The order of the low levels of He₃H⁵⁺ (T shape, R = 1.25 bohr)

Two electrons move in the continuum around fixed nuclei: He(2), He(3) and H are each a distance R from He(1), with He(2) and He(3) opposite and H at right angles to them, where R = 1.25. In atomic units Ĥ = h₁ + h₂ + 1/r₁₂, with h = −∇²/2 − 2/r_He(1) − 2/r_He(2) − 2/r_He(3) − 1/r_H. Energies omit the nuclear repulsion, 2/1.25 + 2·4/1.25 + 2·2/1.7678 + 4/2.5 ≈ 11.863. The point group is C2v, with He(1) at (0, 0, −0.18), He(2) at (0, 1.25, −0.18), He(3) at (0, −1.25, −0.18) and H at (0, 0, 1.07). Levels are numbered 1¹A₁, 2¹A₁, … in each sector. How much of their order can be proved?

Bounds are rounded outwards (lower ones down, upper ones up). Gaps come from the printed numbers.

The states of h below −1.77 are counted by the eigenvalues above 1 of its Birman–Schwinger kernel. Expanding that in 1540 Sturmians, with a bound on the rest, shows that eigenvalue number 16 is at most 0.966, so there are only 15: 7×a₁ + 4×b₂ + 3×b₁ + a₂. Gaussian orbitals |i⟩ approximate those, and 5×a₁ + 3×b₁ + 3×b₂ + a₂ more allow for correlation. Bounds on their residuals prove h ≥ Σ eᵢ|i⟩⟨i| − 1.77(1 − P), where P projects on all 27. These are the main ones used below, with their radius about the centre of charge, their mean inverse distance from each kind of centre (which shows where they sit) and their e:

orbital | √⟨r²⟩ | ⟨1/r_He(1)⟩ | ⟨1/r_He(2)⟩ | ⟨1/r_H⟩ | e
1a₁ | 0.868 | 1.92 | 0.91 | 0.81 | −6.109
1b₂ | 1.34 | 0.87 | 1.30 | 0.61 | −4.918
2a₁ | 1.42 | 1.15 | 1.23 | 0.65 | −4.070
3a₁ | 1.34 | 0.97 | 0.62 | 1.28 | −3.718
1b₁ | 1.4 | 0.88 | 0.64 | 0.65 | −3.308
4a₁ | 1.9 | 0.75 | 0.58 | 0.58 | −2.691
2b₂ | 1.9 | 0.62 | 0.63 | 0.66 | −2.526
1a₂ | 1.9 | 0.61 | 0.62 | 0.50 | −2.417

Without repulsion a configuration has its bare energy, the sum of its e. A state with an electron outside P is only known to lie above −6.109 − 1.77 = −7.879, a ceiling on every bound from these orbitals. Bazley's projection restores part of the repulsion: by Cauchy–Schwarz, 1/r₁₂ is at least the operator that is (Q r₁₂ Q)⁻¹ on a set Q of configurations and 0 elsewhere, so that replacement lowers every level. Here Q holds all 729 products, and the true Ĥ in the same space gives upper bounds (17 s). Each gap is relative to the level's distance below the one-electron ion at −6.108.

level | leading configuration (uncertified) | its bare energy | lower | upper | gap
1¹A₁ | (1a₁)² 95% | −6.109 − 6.109 = −12.218 | −11.169 | −11.115 | 1.1%
1³B₂ | 1a₁ 1b₂ 99% | −6.109 − 4.918 = −11.027 | −10.389 | −10.379 | 0.23%
1¹B₂ | 1a₁ 1b₂ 97% | −6.109 − 4.918 = −11.027 | −10.092 | −10.047 | 1.1%
1³A₁ | 1a₁ 2a₁ 99% | −6.109 − 4.070 = −10.179 | −9.491 | −9.476 | 0.45%
2¹A₁ | 1a₁ 2a₁ 62% | −6.109 − 4.070 = −10.179 | −9.394 | −9.352 | 1.3%
2³A₁ | 1a₁ 3a₁ 98% | −6.109 − 3.718 = −9.827 | −9.153 | −9.139 | 0.46%
3¹A₁ | 1a₁ 3a₁ 85% | −6.109 − 3.718 = −9.827 | −9.008 | −8.960 | 1.7%
4¹A₁ | (1b₂)² 53% | −4.918 − 4.918 = −9.836 | −8.877 | −8.791 | 3.2%
1³B₁ | 1a₁ 1b₁ 98% | −6.109 − 3.308 = −9.417 | −8.754 | −8.741 | 0.49%
1¹B₁ | 1a₁ 1b₁ 96% | −6.109 − 3.308 = −9.417 | −8.643 | −8.611 | 1.3%
2³B₂ | 1b₂ 2a₁ 98% | −4.918 − 4.070 = −8.988 | −8.455 | −8.442 | 0.56%
3³A₁ | 1a₁ 4a₁ 98% | −6.109 − 2.691 = −8.800 | −8.242 | −8.223 | 0.90%
5¹A₁ | 1a₁ 4a₁ 94% | −6.109 − 2.691 = −8.800 | −8.194 | −8.155 | 1.9%
2¹B₂ | 1a₁ 2b₂ 55% | −6.109 − 2.526 = −8.635 | −8.150 | −8.139 | 0.54%
3³B₂ | 1a₁ 2b₂ 70% | −6.109 − 2.526 = −8.635 | −8.100 | −8.082 | 0.91%
4³B₂ | 1b₂ 3a₁ 70% | −4.918 − 3.718 = −8.636 | −8.023 | −8.005 | 0.95%
1¹A₂ | 1a₁ 1a₂ 89% | −6.109 − 2.417 = −8.526 | −7.996 | −7.974 | 1.2%
1³A₂ | 1a₁ 1a₂ 97% | −6.109 − 2.417 = −8.526 | −7.991 | −7.968 | 1.2%

The same calculation puts every other level at −7.966 or above, so exactly 9·1 + 9·3 = 36 states lie lower, counting each level's spin and spatial degeneracy. The proved order is 1¹A₁ < 1³B₂ < 1¹B₂ < 1³A₁ < 2¹A₁ < 2³A₁ < 3¹A₁ < 4¹A₁ < 1³B₁ < 1¹B₁ < 2³B₂ < 3³A₁ < 5¹A₁ < 2¹B₂ < 3³B₂ < 4³B₂ < {1¹A₂, 1³A₂}, with overlapping enclosures in braces.

Separate Temple–Lehmann bounds with correlated Gaussians narrow 1¹A₁ to [−11.1208564, −11.1208142], 1³B₂ to [−10.3797886, −10.3797581], 1¹B₂ to [−10.0516092, −10.0515606], 2¹A₁ to [−9.3583, −9.3564], 3¹A₁ to [−8.9725, −8.9678] and 4¹A₁ to [−8.8065, −8.8019].

Where one configuration makes up at least half of both a triplet and a singlet of the same symmetry, the best of these enclosures test Hund's rule. The means are those of the pure configuration in each spin:

configuration | levels | ⟨r₁₂⟩ | ⟨1/r₁₂⟩ | singlet − triplet | lower level
1a₁ 1b₂ | 1³B₂, 1¹B₂ | 1.72, 1.21 | 0.668, 1.06 | [0.3281489, 0.3282280] | triplet
1a₁ 2a₁ | 1³A₁, 2¹A₁ | 1.58, 1.45 | 0.718, 1.06 | [0.1177, 0.1346] | triplet
1a₁ 3a₁ | 2³A₁, 3¹A₁ | 1.62, 1.40 | 0.710, 0.946 | [0.1665, 0.1852] | triplet
1a₁ 1b₁ | 1³B₁, 1¹B₁ | 1.66, 1.46 | 0.704, 0.884 | [0.098, 0.143] | triplet
1a₁ 4a₁ | 3³A₁, 5¹A₁ | 1.94, 1.90 | 0.596, 0.693 | [0.029, 0.087] | triplet
1a₁ 2b₂ | 3³B₂, 2¹B₂ | 1.96, 1.93 | 0.595, 0.643 | [−0.068, −0.039] | singlet
1a₁ 1a₂ | 1³A₂, 1¹A₂ | 2.00, 1.98 | 0.582, 0.624 | [−0.028, 0.017] | undecided